Weighted clusters for the spin-1/2 Heisenberg model on the square-kagome lattice with centred octagons, J = (1, 1, 1, 1)

Spins 1/2 sit on the infinite square-kagome lattice with centred octagons. Its 2D cell has seven sites (A, B1, B2, C1 to C4), and C2(0,1) is C2 shifted by (0,1) cells. Each cell's 20 bonds form four symmetry classes:
class 1, J₁ = 1: B1–C1, B1–C2, B1–C3, B1–C4, B2–C1, B2–C2(0,1), B2–C3(1,0), B2–C4(1,1) (making a connected net)
class 2, J₂ = 1: C1–C2(0,1), C1–C3, C2–C4, C3–C4(0,1) (making squares)
class 3, J₃ = 1: A–B1, A–B1(1,0), A–B2, A–B2(0,−1) (spokes, making a connected net)
class 4, J₄ = 1: A–C1, A–C2, A–C3(1,0), A–C4(1,0) (spokes, making four-arm stars)
H = Σ J Sᵢ·Sⱼ counts each bond once, with ħ = 1. Bound the ground-state energy per site, e.

Bounds are rounded outwards (lower ones down, upper ones up). Unless stated otherwise, gaps and percentages come from the printed numbers.

Let c₁, c₂, c₃, c₄ be the means of ⟨S·S⟩ over each class. Then e = (8/7)c₁ + (4/7)c₂ + (4/7)c₃ + (4/7)c₄. Adding angular momenta shows 4c₃ + 4c₄ ≥ −5/2 on an eight-arm star and 2c₁ + c₂ ≥ −3/4 on a triangle (B1, C1, C3). Multiplying by 1/7 and 4/7 and summing gives e ≥ −0.7858.

Any state bounds e from above. These repeat a unit along the given cell vectors, perhaps with commuting or disjoint gates on top, so that interval arithmetic can evaluate them on the infinite lattice.
optimized unit | repeated by | e ≤
14 unentangled spins | (1,1) (1,−1) | −0.3719
14 spins with 40 commuting gates exp(−iθSᶻSᶻ), one a bond, in local axes | (1,1) (1,−1) | −0.4995
one 16-site and one 12-site cluster | (2,−2) (1,1) | −0.4840
one 16-site and one 12-site cluster joined by five 4-site, one 3-site and one 2-site gate | (2,−2) (1,1) | −0.5175

For Anderson's cluster bound, spread one cell's total couplings, 8 for c₁, 4 for c₂, 4 for c₃ and 4 for c₄, over the matching terms in a cluster, to make an operator W. Averaged over its symmetry copies, ⟨W⟩ = 7e in the ground state, so e ≥ λ/7 for its lowest eigenvalue λ. The weights can be tuned, and other terms added with weights that cancel over equivalent places, since neither changes that average. These are six of 50 clusters tried with tuned weights, each the best trade-off of bound and simplicity in its size range, except IV, picked as a weaker contrast:
I, C1 with its five neighbours: C1, A, B1, B2, C3, C2(0,1)
II, C1 with its five neighbours and two further sites: C1, A, B1, B2, C3, C2(0,1), C2, C3(1,0)
III, C1 with its five neighbours and five further sites: C1, A, C4(1,0), B1, B2, C3, C2(0,1), C2, C3(1,0), B1(1,0), B2(0,−1)
IV, a class-2 square with its eight neighbours: C1, C3, C4(0,1), C2(0,1), B1, B2, B1(0,1), B2(−1,0), A, A(−1,0), A(0,1), A(−1,1)
V, A with its eight neighbours and four further sites: A, B1, C1, C2, B2, B2(0,−1), B1(1,0), C3(1,0), C4(1,0), C1(0,−1), C2(0,1), C3, C4
VI, a class-3 bond with its ten neighbours and two further sites: A, B1, A(−1,0), B1(1,0), C1, C2, C3, C4, B2, B2(0,−1), C3(1,0), C4(1,0), C1(0,−1), C2(0,1)

The table has certified lower bounds on e, with the number of free weights in brackets. The gap is from a row's best bound to the best trial state's energy, relative to that energy's magnitude, 0.5175.
cluster | sites | bonds by class | equal weights | tuned weights | added pair terms | added four-site terms | gap | seconds
I | 6 | 4+2+2+1 | −0.9214 | −0.6758 (1) | none free | none free | 31% | 0.1
II | 8 | 6+2+2+3 | −0.7314 | −0.6587 (3) | none free | −0.6584 (4) | 27% | 0.2
III | 11 | 10+2+4+4 | −0.7529 | −0.6079 (7) | −0.6033 (14) | −0.5981 (153) | 16% | 14
IV | 12 | 8+4+8+4 | −0.6472 | none free | none free | none free | 25% | 0.1
V | 13 | 12+4+4+4 | −0.7087 | −0.5979 (9) | −0.5889 (24) | not run | 14% | 3
VI | 14 | 12+4+5+6 | −0.7143 | −0.5974 (11) | −0.5888 (27) | not run | 14% | 6
On VI, tuned weights close 59% of the gap from −0.7143 and added pair terms 4.4%. The 11 sites of III beat the 12 of IV by 0.0491.

Number the sites of V from 1 to 13. Each row's terms share its weight evenly.
for | terms | equal weight | mean in a ground state of that W | tuned weight
c₁ | 2–3, 2–4 | 4/3 | 0.176 | 2.63
c₁ | 2–12, 2–13 | 4/3 | −0.387 | 1.3
c₁ | 3–5, 4–6 | 4/3 | 0.130 | 2.32
c₁ | 5–8, 6–9 | 4/3 | −0.428 | 0.37
c₁ | 5–11, 6–10 | 4/3 | −0.387 | 1.02
c₁ | 7–8, 7–9 | 4/3 | −0.413 | 0.36
c₂ | 3–11, 4–10 | 2 | −0.419 | 1.94
c₂ | 3–12, 4–13 | 2 | −0.474 | 2.06
c₃ | 1–2 | 1 | −0.369 | 1.21
c₃ | 1–5, 1–6 | 2 | −0.253 | 2.01
c₃ | 1–7 | 1 | −0.209 | 0.78
c₄ | 1–3, 1–4 | 2 | −0.262 | 2.7
c₄ | 1–8, 1–9 | 2 | 0.089 | 1.3
Equal weights let c₁ be −0.428 on 5–8 but 0.176 on the equivalent 2–3. Tuning gives these two terms the weights 0.19 and 1.3, and both means become −0.145 in a mixture of the tuned W's lowest states. For total Sᶻ = 1/2, 3/2, 5/2, 7/2, 9/2, W's lowest levels are −4.1847, −4.1519, −4.0759, −3.9266, −2.3999, and no other sector goes below the least of them. With these rounded weights, interval Cholesky factorization proves W ≥ −4.1847, so e ≥ −0.5979.

That optimum still tells apart operators that the lattice makes equivalent. Added terms equalize the sets (a), (b) and (c) in turn, each the best of up to four tried, using five of the 15 further free weights.
set | added terms | mean just before its turn | weight
(a) | S·S on 3–4 | 0.099 | 0.06
(a) | S·S on 3–8, 4–9 | 0.176 | −0.27
(a) | S·S on 8–9 | 0.231 | 0.06
(a) | S·S on 12–13 | 0.153 | 0.15
(b) | S·S on 3–10, 4–11 | −0.086 | 0.26
(b) | S·S on 8–12, 9–13 | −0.184 | −0.26
(c) | S·S on 3–13, 4–12 | −0.078 | 0.25
(c) | S·S on 8–11, 9–10 | −0.202 | −0.25
The 13 earlier weights are now 2.54, 1.33, 2.35, 0.31, 1.06, 0.41, 1.96, 2.04, 1.18, 1.99, 0.83, 2.55, 1.45. With this rounding, W ≥ −4.1292, so e ≥ −0.5899, a gain of 0.008. With unrounded weights, the three steps bring 54%, 17% and 29% of the gain. The table's −0.5889 comes from a separate certificate, with all 24 free weights tuned to seven decimals.

The best lower bound is the table's entry for VI with added pair terms, whose certificate isn't printed. So −0.5888 ≤ e ≤ −0.5175, which is 0.1456 to 0.2169 below the unentangled state's −0.3719. Diagonalizing 14 sites with periods (1,1) (1,−1) gives an uncertified −0.5771.
uncertified mean | optimum of cluster VI | best trial state | difference × coefficient in e
c₁ | −0.1298 | −0.1110 | 0.0215
c₂ | −0.3744 | −0.3200 | 0.0311
c₃ | −0.2592 | −0.2035 | 0.0318
c₄ | −0.1372 | −0.1602 | −0.0131
The last column adds up to 0.0713, which is cluster VI's gap.

Retuning cluster V, without added terms, at other values of J₂ gives these bounds, beside its uncertified means:
J₂ | e ≥ | c₁ | c₂ | c₃ | c₄
0.25 | −0.5209 | −0.33 | 0.10 | −0.05 | −0.24
0.5 | −0.5236 | −0.23 | −0.19 | −0.17 | −0.19
0.75 | −0.5529 | −0.21 | −0.24 | −0.19 | −0.18
1.25 | −0.6528 | −0.11 | −0.41 | −0.28 | −0.13
1.5 | −0.7137 | −0.08 | −0.44 | −0.30 | −0.12
2 | −0.8437 | −0.06 | −0.47 | −0.32 | −0.11
Used as a trial state at another J₂, the original ground state has energy e + ((4/7)c₂)(J₂ − 1), which can't be below that row's bound. Since e ≤ −0.5175, J₂ = 2 gives c₂ ≥ (−0.8437 + 0.5175)/(4/7) ≥ −0.571 and J₂ = 0.25 gives c₂ ≤ (−0.5209 + 0.5175)/(−3/7) ≤ 0.008.